Bazley's bounds for a two-electron quantum dot

Two electrons in ℝ² have H = ½(p₁² + p₂² + r₁² + r₂²) + V in oscillator units, with V = 0.8/r at distance r. In effective atomic units that is ω = 25/16. E is the second level with relative angular momentum 4 (a singlet) and an unexcited centre of mass.

Bounds are rounded outwards (lower ones down, upper ones up). Gaps and other percentages come from the printed numbers.

Write the state as f(r) times the free r⁴ exp(−r²/4). On f, H = 6 + K + V, and means ⟨…⟩ have the weight r⁹ exp(−r²/2). Here Krᵏ = k rᵏ − k(k + 8) rᵏ⁻², so Kr² = −20 + 2r² and Kr⁴ = −48r² + 4r⁴. ⟨Krᵏ⟩ = 0 and ⟨r⟩ = μ = (315/128)√(π/2) ≈ 3.084328 give ⟨r⁻¹⟩ = (1/9)μ, ⟨r²⟩ = 10, ⟨r³⟩ = 11μ, ⟨r⁴⟩ = 120, ⟨r⁵⟩ = 143μ, ⟨r⁶⟩ = 1680, ⟨r⁷⟩ = 2145μ, ⟨r⁸⟩ = 26880 and ⟨r⁹⟩ = 36465μ.

K has eigenfunctions f₀ = 1, f₁ = 1 − (1/10)r² and f₂ = 1 − (1/5)r² + (1/120)r⁴, at 0, 2 and 4, and ⟨f₁²⟩ = ⟨1 − (1/5)r² + (1/100)r⁴⟩ = 1 − 2 + 6/5 = 1/5 and ⟨f₂²⟩ = ⟨1 − (2/5)r² + (17/300)r⁴ − (1/300)r⁶ + (1/14400)r⁸⟩ = 1 − 4 + 34/5 − 28/5 + 28/15 = 1/15. If P projects on the first n, Schwarz's inequality gives Bazley's V ≥ P(PV⁻¹P)⁻¹P. K plus this smaller operator is an n × n matrix with all other levels untouched, so its levels are lower bounds. V⁻¹ = r/0.8 needs
⟨f₀|r|f₀⟩ = ⟨r⟩ = μ
⟨f₀|r|f₁⟩ = ⟨r − (1/10)r³⟩ = μ − (11/10)μ = −(1/10)μ
⟨f₁|r|f₁⟩ = ⟨r − (1/5)r³ + (1/100)r⁵⟩ = μ − (11/5)μ + (143/100)μ = (23/100)μ
⟨f₀|r|f₂⟩ = ⟨r − (1/5)r³ + (1/120)r⁵⟩ = μ − (11/5)μ + (143/120)μ = −(1/120)μ
⟨f₁|r|f₂⟩ = ⟨r − (3/10)r³ + (17/600)r⁵ − (1/1200)r⁷⟩ = μ − (33/10)μ + (2431/600)μ − (143/80)μ = −(43/1200)μ
⟨f₂|r|f₂⟩ = ⟨r − (2/5)r³ + (17/300)r⁵ − (1/300)r⁷ + (1/14400)r⁹⟩ = μ − (22/5)μ + (2431/300)μ − (143/20)μ + (2431/960)μ = (137/1600)μ.
Normalized, V⁻¹ ≈ [[3.855, −0.8621, −0.1244], [−0.8621, 4.434, −1.196], [−0.1244, −1.196, 4.952]], which is inverted before rounding.
For n = 2, inverting and adding K gives [[0.271, 0.053], [0.053, 2.236]], with second eigenvalue 1.2535 + √(0.9825² + 0.053²) ≈ 2.237 < 4, so E − 6 ≥ 2.237.
For n = 3, inverting and adding K gives [[0.273, 0.059, 0.021], [0.059, 2.254, 0.063], [0.021, 0.063, 4.218]], with second eigenvalue 2.254 < 6, so E − 6 ≥ 2.253.

From above, ⟨1/r − (1/10)r⟩ = (1/9)μ − (1/10)μ = (1/90)μ and ⟨1/r − (1/5)r + (1/100)r³⟩ = (1/9)μ − (1/5)μ + (11/100)μ = (19/900)μ give the Ritz matrix [[0.274, 0.061], [0.061, 2.260]], with second eigenvalue 1.267 + √(0.993² + 0.061²) ≈ 2.262. Here are the bounds on E − 6, with gaps relative to V's shift of this level, about 0.259.
n | lower | upper | gap
2 | 2.237 | 2.263 | 10%
3 | 2.2536 | 2.2593 | 2.2%
4 | 2.2569 | 2.2590 | 0.81%
8 | 2.25873 | 2.25888 | 0.058%
16 | 2.2588644 | 2.2588735 | 0.0035%
32 | 2.25887280 | 2.25887328 | 0.00019%
The last step divides the gap by 0.0035/0.00019 ≈ 18 ≈ 2^4.2, and 98% of the rest is the lower bound's, measured from the middle of the final enclosure. Even functions miss the cusp f′(0)/f(0) = 4/45. Inner projections and Rayleigh–Ritz on 6 powers of r, odd ones included (20 ms), give 2.2588732679 ≤ E − 6 ≤ 2.2588732719. Altogether 8.2588732679 ≤ E ≤ 8.2588732719.